Pairing of 6 active electrons in shells of a cubic grain: quasi-spin bounds

Above six frozen levels, the model keeps seven levels at ε = 0, 1, 2, 4, 5, 7, 9 (in model units), with room for Ω = 3, 3, 3, 6, 3, 3, 6 time-reversed pairs. All 6 electrons are paired (seniority 0). With p_j pairs in level j, and S₊ = Σ S_j₊ creating a pair in any state,
H = 2 p₂ + 4 p₃ + 8 p₄ + 10 p₅ + 14 p₆ + 18 p₇ − G S₊S₋, G = 0.15.
Bound the lowest energy E in this sector.

Bounds are rounded outwards (lower ones down, upper ones up), and the terms that go into them to the safe side. Gaps come from the printed numbers, unless stated otherwise.

The levels are quasi-spins 3/2, 3/2, 3/2, 3, 3/2, 3/2, 3, with S_j₊S_j₋ = p_j(Ω_j − p_j + 1). The Fermi sea p = (3, 0, 0, 0, 0, 0, 0) gives E ≤ 0 − 0.15·(3·1) = −0.45. The total quasi-spin is ≤ 27/2, so its Casimir gives S₊S₋ ≤ 3·25 = 75 and E ≥ 0 − 0.15·75 = −11.25. The state φ that attains 75 fills each level to 1/9, and has energy (1/9)·246 − 11.25 ≤ 16.084.

Schur complement. The state φ draws 3 of 27 places without replacement, so its energy variance is (3·24/26)·[3276/27 − (246/27)²] ≤ 106.1197. Orthogonal to φ the quasi-spin is ≤ 25/2, so S₊S₋ ≤ 2·24 and H ≥ 0 − 0.15·48 = −7.2. With φ's energy rounded down, the lower root of (16.0833 − E)(−7.2 − E) = 106.1197 gives E ≥ −11.104.

Cooper pairs as bosons. Since p_j ≥ S_j₊S_j₋/Ω_j, Cauchy–Schwarz shows that each pair has at least the energy z, for any z < 0 with G Σ Ω_j/(2ε_j − z) ≤ 1. At z = −0.8519 that sum is 0.15·(3/0.8519 + 3/2.8519 + 3/4.8519 + 6/8.8519 + 3/10.8519 + 3/14.8519 + 6/18.8519) < 1, so E ≥ 3·(−0.8519) ≥ −2.556.

Barta. No off-diagonal element of H is positive, so E is at least the least local energy Hψ/ψ of any ψ > 0. With the amplitude Π x_j^p_j on each placement of the 3 pairs, Hψ/ψ = Σ 2ε_j p_j − G[3 + (Σ p_j/x_j)(Σ (Ω_j − p_j) x_j)]. For x = 1, 0.299, 0.176, 0.0962, 0.0785, 0.0574, 0.0452, the five lowest of the 84 fillings p and the highest are
(0, 0, 0, 3, 0, 0, 0): 24 − 0.15·(3 + 31.1851·5.3925) ≥ −1.675
(0, 0, 0, 0, 3, 0, 0): 30 − 0.15·(3 + 38.2166·5.4456) ≥ −1.667
(0, 0, 0, 2, 1, 0, 0): 26 − 0.15·(3 + 33.5289·5.4102) ≥ −1.660
(0, 0, 0, 0, 0, 0, 3): 54 − 0.15·(3 + 66.3717·5.5455) ≥ −1.660
(0, 0, 0, 1, 2, 0, 0): 28 − 0.15·(3 + 35.8728·5.4279) ≥ −1.658
(2, 0, 0, 0, 0, 0, 1): 18 − 0.15·(3 + 24.1239·3.6359) ≥ 4.393
So E ≥ −1.675.

Cauchy–Schwarz. With weights w = 0.3621, 0.2681, 0.1223, 0.1172, 0.0465, 0.0329, 0.0509 of sum 1, S₊S₋ ≤ Σ S_j₊S_j₋/w_j, so H ≥ Σ f_j(p_j) with convex f_j:
f₁ = −(0.15/0.3621) p(4 − p), increments −1.243, −0.414, 0.414
f₂ = 2 p − (0.15/0.2681) p(4 − p), increments 0.322, 1.441, 2.559
f₃ = 4 p − (0.15/0.1223) p(4 − p), increments 0.321, 2.774, 5.226
f₄ = 8 p − (0.15/0.1172) p(7 − p), increments 0.321, 2.881, 5.440, 8.000, 10.560, 13.119
f₅ = 10 p − (0.15/0.0465) p(4 − p), increments 0.323, 6.774, 13.226
f₆ = 14 p − (0.15/0.0329) p(4 − p), increments 0.322, 9.441, 18.559
f₇ = 18 p − (0.15/0.0509) p(7 − p), increments 0.318, 6.212, 12.106, 18.000, 23.894, 29.788
The 3 smallest increments end at 0.318 (next: 0.321) and give p = (2, 0, 0, 0, 0, 0, 1), so E ≥ −1.6571 + 0 + 0 + 0 + 0 + 0 + 0.3182 ≥ −1.339.

The projected BCS state (S₁₊ + 0.2 S₂₊ + 0.1 S₃₊ + 0.051 S₄₊ + 0.041 S₅₊ + 0.029 S₆₊ + 0.022 S₇₊)³|0⟩/3! has a squared norm of about 1.57, the t³ coefficient of (1 + t)³ (1 + 0.04 t)³ (1 + 0.01 t)³ (1 + 0.002601 t)⁶ (1 + 0.001681 t)³ (1 + 0.000841 t)³ (1 + 0.000484 t)⁶. It has ⟨p⟩ ≈ 2.61, 0.261, 0.0672, 0.0352, 0.0114, 0.00570, 0.00656 and, from unrounded values, Σ 2ε_j⟨p_j⟩ ≤ 1.38455 and ⟨S₊S₋⟩ ≥ 16.4434, so E ≤ 1.38455 − 0.15·16.4434 ≤ −1.0819. Barta's least and greatest local energies Hψ/ψ for a converged ψ > 0 (84 components, 20 ms) give −1.1040 ≤ E ≤ −1.1039, with ⟨p⟩ ≈ 2.60, 0.266, 0.0721, 0.0364, 0.0116, 0.00592, 0.00715. That upper bound is a gain of 0.6539 on the sea, of which this projected state misses 3.4%.

The column G = 0.15 gives the gap from each lower bound above to −1.1039, as a share of that gain. The other two use their own gains, and retuned, unrounded bounds.
method | G = 0.0375 | G = 0.15 | G = 0.6 | time
Casimir | 13941% | 1552% | 97% | <1 ms
Schur | 27149% | 1529% | 51% | <1 ms
bosons | 3.3% | 222% | 18% | 0.2 s
Barta | 184% | 87% | 2.1% | 60 ms
Cauchy–Schwarz | 0.12% | 36% | 18% | 0.1 s